The low levels of Li₂He₄H¹⁴⁺ as a piece of the face-centred cubic lattice

Nuclei 1–7, of charges 3, 2, 2, 1, 2, 2, 3, are fixed at (0,0,0), (0,1,1), (1,0,1), (1,1,2), (1,2,1), (2,1,1) and (2,2,0), in units of 0.5/√2. An electron in ℝ³, at distances r₁, …, r₇ from them, has H = −½Δ − 3/r₁ − 2/r₂ − 2/r₃ − 1/r₄ − 2/r₅ − 2/r₆ − 3/r₇ in atomic units. Which levels lie below −11.045, and in what order?

Bounds are rounded outwards (lower ones down, upper ones up). Gaps come from the printed bounds.

The point group C₂v makes the sites within {1,7} and {2,3,5,6} equivalent. Its 4 symmetry sectors are named here by a function that belongs to each, about the centroid, (s) being the invariant one. The second level of (s) is called 2(s). One s orbital on each of the 7 sites spans 3×(s), 2×(x+y), (x−y) and (x²−y²), and the 21 p orbitals span 6×(s), 6×(x+y), 5×(x−y) and 4×(x²−y²).

The table gives the distances Rᵢⱼ and, from their unrounded values, the potential of the other charges Zⱼ and ⟨H⟩ (rounded up) in each nucleus's own 1s orbital.
site | to 1 | to 2 | to 3 | to 4 | to 5 | to 6 | to 7 | Σ Zⱼ/Rᵢⱼ | 1s energy
1 | 0 | 0.5 | 0.5 | 0.866 | 0.866 | 0.866 | 1 | 16.8 | −20.1
2 | 0.5 | 0 | 0.5 | 0.5 | 0.5 | 0.707 | 0.866 | 22.3 | −19.2
4 | 0.866 | 0.5 | 0.5 | 0 | 0.5 | 0.5 | 0.866 | 22.9 | −12.3

By Birman–Schwinger, the levels below −(4.7)²/2 are as many as the eigenvalues above 4.7 of Σ ZᵢPᵢₙ/n, where Zᵢ is site i's charge and Pᵢₙ projects on its shell n of Sturmians (hydrogen orbitals with exponent 4.7) in the inner product of −½Δ + 11.045. Past shell N, replacing 1/n by 0 can only lower that count, and by 1/(N+1) only raise it. The larger count is finite once 15/(N+1) < 4.7, from N = 3 on. Interval arithmetic gives these numbers of levels in each sector, and of states in all:
N | (s) | (x+y) | (x−y) | (x²−y²) | states | time
2 | ≥1 | ≥0 | ≥0 | ≥0 | ≥1 | 5 ms
3 | 2–5 | 1–3 | 1–2 | 0–1 | 4–11 | 20 ms
4 | 3–4 | 1–2 | 1 | 0–1 | 5–8 | 20 ms
6 | 4 | 2 | 1 | 1 | 8 | 70 ms
So exactly 8 states, not counting spin, lie below −11.045.

Moving the exponent from 4.7 until a count changes encloses each level E.
level | N=4 (0.1 s) | N=8 (0.5 s) | N=11 (3.4 s) | functions | last gap/(−E)
1(s) | [−26.05, −25.37] | [−25.915, −25.858] | [−25.903, −25.877] | 953 | 0.1%
2(s) | [−18.0, −16.4] | [−17.58, −17.45] | [−17.551, −17.502] | 953 | 0.3%
3(s) | [−13.7, −11.7] | [−13.300, −13.208] | [−13.281, −13.250] | 953 | 0.2%
4(s) | [−12.1, −10.1] | [−11.735, −11.669] | [−11.723, −11.701] | 953 | 0.2%
1(x+y) | [−21.2, −19.2] | [−20.76, −20.61] | [−20.729, −20.668] | 917 | 0.3%
2(x+y) | [−13.5, −10.2] | [−12.7, −12.5] | [−12.655, −12.589] | 917 | 0.5%
1(x−y) | [−17.7, −16.6] | [−17.46, −17.40] | [−17.448, −17.425] | 851 | 0.1%
1(x²−y²) | [−12.5, −10.0] | [−12.047, −11.957] | [−12.031, −12.005] | 821 | 0.2%
Of 21 pairs of levels in different sectors, these columns order 15, 20 and 21. N = 11 proves 1(s) < 1(x+y) < 2(s) < 1(x−y) < 3(s) < 2(x+y) < 1(x²−y²) < 4(s).

The first excitation, to 1(x+y), costs between 5.14 and 5.24.

With all lengths times 2, N = 11 gives 1(s) in [−14.922, −14.871], 1(x+y) in [−13.65, −13.50], 2(s) in [−12.37, −12.17], 1(x−y) in [−11.952, −11.900], 3(s) in [−9.971, −9.913], 2(x+y) in [−10.85, −10.64], 1(x²−y²) in [−10.024, −9.944] and 4(s) in [−8.656, −8.611]. So on the way 3(s) crosses 2(x+y).